Closed-form bounds for a C₂₁H₁₅ radical with four hexagons in the Hubbard model

The molecule is C₂₁H₁₅, with the SMILES [CH2]C(=C)c1cccc2cc3c(ccc4ccccc43)cc12. Its 21 carbons, numbered in that order, have one π orbital each, and the 24 bonds are 1–2–3, 4–5–…–19, 20–21, 2–4, 4–21, 8–21, 10–19, 11–20 and 14–19. The Hamiltonian is H = −t Σ hᵢⱼ + U Σ nᵢ↑nᵢ↓, where hᵢⱼ = Σσ (c†ᵢσ cⱼσ + h.c.) hops along a bond. Here t = 1 and U = 3, so energies are in units of t.

We bracket E₀, the lowest energy of this finite lattice model with 21 π electrons, from the bond graph and its spectrum. Working figures are rounded, while bounds come from interval arithmetic.

Bounds are rounded outwards (lower ones down, upper ones up), and working figures to the nearest. Gaps and percentages come from the printed bounds, and a percentage after “at least” is rounded down.

The graph is bipartite, with the 11 atoms 1, 3, 4, 6, 8, 10, 12, 14, 16, 18 and 20 on one sublattice and 10 on the other, so by Lieb's theorem the ground state has spin 1/2. Its adjacency matrix A has one zero eigenvalue, and the others are ±x, where y = x² solves y¹⁰ − 24y⁹ + 241y⁸ − … + 98 = 0. So x = 2.5066, 2.2561, 1.8487, 1.6589, 1.4142, 1.2896, 1.1239, 0.9198, 0.7091 and 0.4269. Dropping the repulsion gives E₀ ≥ −2Σx ≥ −28.308.

Langer and Mattis's bound splits H − 15.75 by spin, into two copies of Tσ + 0.75Σsᵢ(nᵢσ − ½), where Tσ is one spin's hopping and sᵢ = 2nᵢ,−σ − 1 = ±1 is conserved. With s the diagonal matrix of those signs, each is at least −½tr√(A² + 0.5625 − 0.75(As + sA)). Changing sign on one sublattice reverses only the last term, so by concavity it can be dropped:
E₀ ≥ 15.75 − tr√(A² + 0.5625) ≈ 15.75 − 2(2.6164 + 2.3775 + 1.9950 + 1.8206 + 1.6008 + 1.4918 + 1.3512 + 1.1868 + 1.0321 + 0.8630) − 0.75 = −17.6704, and the certified bound is E₀ ≥ −17.671.

Counting closed walks avoids the eigenvalues. From tr A² = 48, Jensen's inequality gives E₀ ≥ 15.75 − 21√(16/7 + 0.5625) ≥ −19.691. The graph has 24 bonds, 35 two-bond paths, 50 three-bond paths, eight three-armed stars and four 6-cycles, so tr A⁴ = 2×24 + 4×35 = 188 and tr A⁶ = 2×24 + 12×35 + 6×50 + 12×8 + 12×4 = 912. The Gauss rule with these moments of y = x² has nodes at the roots of 411y² − 2532y + 2108, 0.9924 and 5.1682, with weights 14.4959 and 6.5041. It can only overestimate √(y + 0.5625), whose fourth derivative is negative, so E₀ ≥ −17.896, which recovers 89% of the 2.020 that Jensen lost.

For upper bounds, let the two spins fill the negative levels of −A with opposite staggered potentials ±Δ. At Δ = 0.9, with ω = √(x² + Δ²), each eigenvalue ±x contributes −x²/ω to the hopping energy and Δ/ω to the total staggered moment.

x | eigenvalues | ω | x²/ω | Δ/ω
2.5066 | 2 | 2.663 | 2.359 | 0.338
2.2561 | 2 | 2.429 | 2.096 | 0.371
1.8487 | 2 | 2.056 | 1.662 | 0.438
1.6589 | 2 | 1.887 | 1.458 | 0.477
1.4142 | 2 | 1.676 | 1.193 | 0.537
1.2896 | 2 | 1.573 | 1.057 | 0.572
1.1239 | 2 | 1.440 | 0.877 | 0.625
0.9198 | 2 | 1.287 | 0.657 | 0.699
0.7091 | 2 | 1.146 | 0.439 | 0.785
0.4269 | 2 | 0.996 | 0.183 | 0.904
0.0000 | 1 | 0.900 | 0.000 | 1.000

The hopping energy is −23.962, and the moment per atom is m = 0.5949. Each atom's double occupancy is (1 − mᵢ²)/4, and uneven moments only lower the total, so this spin-density wave's repulsion is at most 15.75(1 − m²) ≈ 10.176, and E₀ ≤ −13.786. A self-consistent unrestricted determinant reaches −13.906, with |n↑ − n↓| = 0.82 (1, 3), 0.62 (9, 20), 0.60 (7, 12, 13), 0.59 (5, 15), 0.58 (18), 0.57 (6, 17), 0.56 (16), 0.52 (4), 0.51 (2), 0.48 (10), 0.47 (11, 19, 21) and 0.46 (8, 14) on the atoms in brackets.

A product of singlets puts the six-electron ground state on the hexagons {4, 5, 6, 7, 8, 21} and {14, 15, 16, 17, 18, 19} (at most −4.4333 each) and the two-electron one on 2–3, 9–10, 11–20 and 12–13 (1.5 − √6.25 = −1.0000 each), and leaves one electron on atom 1. The other eight bonds average to zero, so E₀ ≤ −12.866.

With the unrestricted determinant, −17.671 ≤ E₀ ≤ −13.906, a gap of 27% of that state's binding energy from separate atoms. A matrix-product state of bond dimension 200 reaches −16.050, so at least 56% of that gap is on the upper side. Redoing the closed-form constructions at other U gives:

U | E₀ ≥ | ≤ spin-density wave | ≤ product of singlets | gap to the best of these
0.5 | −25.951 | −25.688 | −21.612 | 1.0%
1 | −23.867 | −23.078 | −19.448 | 3.4%
2 | −20.400 | −17.958 | −15.763 | 14%
4 | −15.492 | −10.967 | −10.651 | 41%
8 | −10.071 | −5.854 | −5.984 | 68%
16 | −5.680 | −2.981 | −3.105 | 83%